A ring of 20 squares around 1/10 of a flux quantum

· A B C D ·
· E F ○ G ·
H I ○ ○ J K
L M N O P Q
R S T · · ·

A flux f = 1/10 threads the hole ○, and the lettered unit squares are field-free, with Neumann walls. Bound the lowest eigenvalue λ₁ of the continuum magnetic Laplacian.

Bounds, including those on the difference between two levels, are rounded outwards (lower ones down, upper ones up). Gaps and that difference come from the printed bounds.

For an upper bound, let ψ have constant modulus, and let its phase change only across the strips from the hole to the outside: C, G and O of length 1; BF, EF, HI, JK and NT of length 2. They cross at right angles in F, and add like resistors, to Σ1/length = 11/2, so λ₁ ≤ (π/5)²/(20×11/2) ≤ 0.00359.

From below, split ψ into its means on the squares and a remainder, which costs at least π². That gives 1/λ₁ ≤ 1/a + 1/π², where a is the lowest level of the squares' graph Laplacian, with the phase π/5 on MN and ST. Less 0.00193, that matrix has these Gaussian pivots:

square | neighbours | diagonal | pivot
A | B E | 1.99807 | 1.998
B | A C F | 2.99807 | 2.498
C | B D | 1.99807 | 1.598
D | C G | 1.99807 | 1.372
E | A F I | 2.99807 | 2.361
F | B E | 1.99807 | 0.765
G | D J | 1.99807 | 1.195
H | I L | 1.99807 | 1.998
I | E H M | 2.99807 | 1.659
J | G K P | 2.99807 | 2.144
K | J Q | 1.99807 | 1.532
L | H M R | 2.99807 | 2.345
M | I L N S | 3.99807 | 2.663
N | M O T | 2.99807 | 2.623
O | N P | 1.99807 | 1.617
P | J O Q | 2.99807 | 1.757
Q | K P | 1.99807 | 0.369
R | L S | 1.99807 | 1.417
S | M R T | 2.99807 | 1.376
T | N S | 1.99807 | 8.7×10⁻⁵

All 20 are positive, so a > 0.00193 and λ₁ ≥ 0.00192. On Crouzeix–Raviart triangles of diameter h:

h | edges | Liu's bound | linear Ritz | gap/Ritz | time
1 | 135 | 0.00212 | 0.00270 | 21% | 20 ms
1/2 | 510 | 0.00226 | 0.00250 | 9.6% | 40 ms
1/4 | 1980 | 0.002325 | 0.002416 | 3.8% | 80 ms
1/8 | 7800 | 0.002351 | 0.002388 | 1.5% | 0.5 s

Given Liu's bound on a higher level, Lehmann–Goerisch with quartic elements encloses two.

f | graph bound | given | λ₁ | λ₂ | strips' bound
1/16 | 0.000755 | λ₃ ≥ 0.262 | 0.0009268 to 0.0009269 | 0.1854 to 0.1856 | π²/7040 ≤ 0.00141
1/10 | 0.00192 | λ₃ ≥ 0.271 | 0.002369 to 0.002370 | 0.1765 to 0.1766 | π²/2750 ≤ 0.00359
1/8 | 0.00300 | λ₃ ≥ 0.278 | 0.003696 to 0.003697 | 0.1696 to 0.1697 | π²/1760 ≤ 0.00561
1/4 | 0.0117 | λ₃ ≥ 0.315 | 0.01458 to 0.01459 | 0.1320 to 0.1321 | π²/440 ≤ 0.0225
3/8 | 0.0256 | λ₃ ≥ 0.345 | 0.03157 to 0.03158 | 0.09714 to 0.09715 | 9π²/1760 ≤ 0.0505
7/16 | 0.0329 | λ₃ ≥ 0.353 | 0.04075 to 0.04076 | 0.08335 to 0.08336 | 49π²/7040 ≤ 0.0687
1/2 | 0.0369 | λ₃ ≥ 0.356 | 0.04564 to 0.04565 | 0.07691 to 0.07692 | π²/110 ≤ 0.0898

At f = 1/2 they avoid crossing by 0.0312 to 0.0313, and the lower quartic state has these probabilities, in percent and uncertified:

  · 4.7 3.4 1.2 0.2   ·
  · 5.7 4.5   ○ 0.2   ·
8.4 7.5   ○   ○ 1.5 1.8
8.9 8.4 7.3 4.9 2.8 2.3
9.3 8.9 8.1   ·   ·   ·